Order of two Bloch levels at Γ in a body-centred tetragonal lattice with space group I4₁/acd

A particle in the infinite continuum has H = −∇² + V, with

V = 0.6 C₁ − C₂ + 2 C₃
C₁ = cos 2x − cos 2y
C₂ = sin 2x cos y sin z + sin x sin 2y cos z
C₃ = cos x sin y sin 2z

The coordinates are the phases bᵢ·r of the conventional cell's reciprocal basis, so ∇² = ∂x² + ∂y² + 1.5∂z², with energies in units of ħ²b₁²/2m. Reciprocal vectors G = (h, j, l) have integer entries with h + j + l even, and |G|² = h² + j² + 1.5l².

At Bloch vector k = (0, 0, 0), sector A is even under (x, y, z) → (−x, y, z + π), and odd under (−x + π, y, −z) and (y + π/2, x + π/2, z + π/2). Sector B is even under (y + π/2, x + π/2, z + π/2), and odd under (−y + 3π/2, −x + π/2, z + π/2) and (x, y + π, −z). Bound their lowest levels, E_A and E_B, and Δ = E_B − E_A.

Bounds and percentage ranges are rounded outwards (lower limits down, upper ones up), and each term in a sum's upper bound is rounded up. Percentages, and bounds on Δ for this V, come from the printed numbers.

Term by term V ≥ −(0.6×2 + 1×2 + 2×1) = −5.2, and subdividing the cell proves V ≥ v = −1.77.

Sector A has symmetrized waves of kinetic energy 2, 6, 6.5, …, of which seven are needed.

function | kinetic energy t | mean square
f₁ = cos x sin y | 2 | 1/4
f₂ = sin 2z | 6 | 1/2
f₃ = sin 2x cos y cos z + sin x sin 2y sin z | 6.5 | 1/4
f₄ = cos 3x sin y − cos x sin 3y | 10 | 1/2
f₅ = cos 2x sin 2z − cos 2y sin 2z | 10 | 1/2
f₆ = cos 2x cos 2y sin 2z | 14 | 1/8
f₇ = sin 3x sin 2y sin z − sin 2x cos 3y cos z | 14.5 | 1/4

C₁f₁ = f₁ + (1/2) f₄
C₂f₁ = (1/4) f₃ + (1/4) f₇
C₃f₁ = (1/4) f₂ + (1/4) f₅ − (1/4) f₆
Vf₁ = 0.6 f₁ + 0.5 f₂ − 0.25 f₃ + 0.3 f₄ + 0.5 f₅ − 0.5 f₆ − 0.25 f₇

So f₁ has energy θ = 2 + 0.6 = 2.6, and squared couplings (after normalization) w₂ = 0.5²×2 = 0.5, w₃ = 0.25² = 0.0625, w₄ = 0.3²×2 = 0.18, w₅ = 0.5²×2 = 0.5, w₆ = 0.5²/2 = 0.125 and w₇ = 0.25² = 0.0625. Orthogonal to f₁, H ≥ t + v ≥ 6 − 1.77 = 4.23. By the Schur complement, any E below 4.23 with Σ w/(t + v − E) ≤ θ − E is a lower bound. At E = 2.19 the sum is 0.5/2.04 + 0.0625/2.54 + 0.68/6.04 + 0.125/10.04 + 0.0625/10.54 ≤ 0.246 + 0.025 + 0.113 + 0.013 + 0.006 = 0.403, and θ − E = 0.41, so E_A ≥ 2.19. Temple's inequality, with variance Σw = 1.43 and the second level at least 4.23, gives 2.6 − 1.43/1.63 ≥ 1.72. V averages 0 in f₂, so f₁ + u f₂ has energy (2.6 + 2 u + 12 u²)/(1 + 2 u²), and u = −0.14 gives E_A ≤ 2.46.

Sector B starts at t = 2, 2.5, 6.5, …, of which eight are needed.

function | t | mean square
g₁ = cos(x − y) | 2 | 1/2
g₂ = sin x sin z + cos y cos z | 2.5 | 1/2
g₃ = cos(2x + y) cos z − sin(x + 2y) sin z | 6.5 | 1/2
g₄ = cos(3x − y) − cos(x − 3y) | 10 | 1
g₅ = sin 2x sin 2z + sin 2y sin 2z | 10 | 1/2
g₆ = sin 3x sin z − cos 3y cos z | 10.5 | 1/2
g₇ = sin(2x − 2y) sin 2z | 14 | 1/4
g₈ = sin(3x − 2y) sin z + cos(2x − 3y) cos z | 14.5 | 1/2

C₁g₁ = (1/2) g₄
C₂g₁ = (1/4) g₂ − (1/4) g₃ + (1/4) g₆ + (1/4) g₈
C₃g₁ = (1/4) g₅ − (1/4) g₇
Vg₁ = −0.25 g₂ + 0.25 g₃ + 0.3 g₄ + 0.5 g₅ − 0.25 g₆ − 0.5 g₇ − 0.25 g₈

Here θ = 2, and w₂ = 0.25² = 0.0625, w₃ = 0.25² = 0.0625, w₄ = 0.3²×2 = 0.18, w₅ = 0.5² = 0.25, w₆ = 0.25² = 0.0625, w₇ = 0.5²/2 = 0.125 and w₈ = 0.25² = 0.0625. E must stay below 2.5 − 1.77 = 0.73. At E = 0.67 the sum is 0.0625/0.06 + 0.0625/4.06 + 0.43/7.56 + 0.0625/8.06 + 0.125/11.56 + 0.0625/12.06 ≤ 1.042 + 0.016 + 0.057 + 0.008 + 0.011 + 0.006 = 1.140, and θ − E = 1.33, so E_B ≥ 0.67. Temple fails, as 0.73 ≤ θ. V averages −0.3 in g₂, so g₁ + u g₂ has energy (2 − 0.5 u + 2.2 u²)/(1 + u²), and u = 0.68 gives E_B ≤ 1.84.

So far −1.79 ≤ Δ ≤ −0.35, which already puts B lower. Now let P project on a sector's n functions of least kinetic energy, listed above or not. Ritz's upper bound ignores the rest. Schur's lower bound keeps the couplings to them, but lowers V to −1.77 among them. Aronszajn's lowers W = V + 1.77 ≥ 0 to WP(PWP)⁻¹PW, and also bounds the second level, which Temple's inequality needs.

sector | n | Ritz (upper) | Schur | Aronszajn | Temple | (upper − best lower)/splitting | time
A | 1 | 2.60 | 2.19 | 2.25 | 1.86 | 55% | 4 ms
A | 3 | 2.46 | 2.34 | 2.34 | 2.22 | 19% | 3 ms
A | 7 | 2.3748 | 2.3732 | 2.3732 | 2.3659 | 0.25% | 4 ms
A | 17 | 2.373421 | 2.373369 | 2.373369 | 2.372972 | 0.0082% | 4 ms
A | 39 | 2.37337310 | 2.37337259 | 2.37337259 | 2.37336547 | 8.1×10⁻⁵% | 7 ms
B | 1 | 2.00 | 0.67 | 0.71 | no bound | 205% | 3 ms
B | 4 | 1.796 | 1.726 | 1.730 | 0.611 | 10% | 3 ms
B | 9 | 1.759 | 1.740 | 1.740 | 1.352 | 3.0% | 4 ms
B | 20 | 1.74283 | 1.74263 | 1.74263 | 1.73412 | 0.032% | 5 ms
B | 45 | 1.7426517 | 1.7426463 | 1.7426463 | 1.7422680 | 0.00086% | 8 ms

Hence −0.63072680 ≤ Δ ≤ −0.63072089, and B is lower. Among all the levels at this k (uncertified), E_A is band 11 and E_B is shared by bands 3 and 4.

First-order perturbation theory gives Δ = −0.6. Second order gives 2.6 − 0.5/4 − 0.0625/4.5 − 0.68/8 − 0.125/12 − 0.0625/12.5 ≈ 2.36069 for A, which is provably too low, by about 2.0% of |Δ|. For B it gives 2 − 0.0625/0.5 − 0.0625/4.5 − 0.43/8 − 0.0625/8.5 − 0.125/12 − 0.0625/12.5 ≈ 1.78459, which is provably too high, by 6.6% to 6.7% of |Δ|.

With λV in place of V, the two unrounded second-order sums predict Δ ≈ −0.6 λ + 0.0239 λ².

λ | predicted | certified Δ
−1 | 0.624 | [0.661, 0.662]
0.25 | −0.149 | [−0.150, −0.149]
0.5 | −0.294 | [−0.304, −0.303]
1 | −0.576 | [−0.631, −0.630]
2 | −1.10 | [−1.28, −1.27]
4 | −2.02 | [−2.42, −2.41]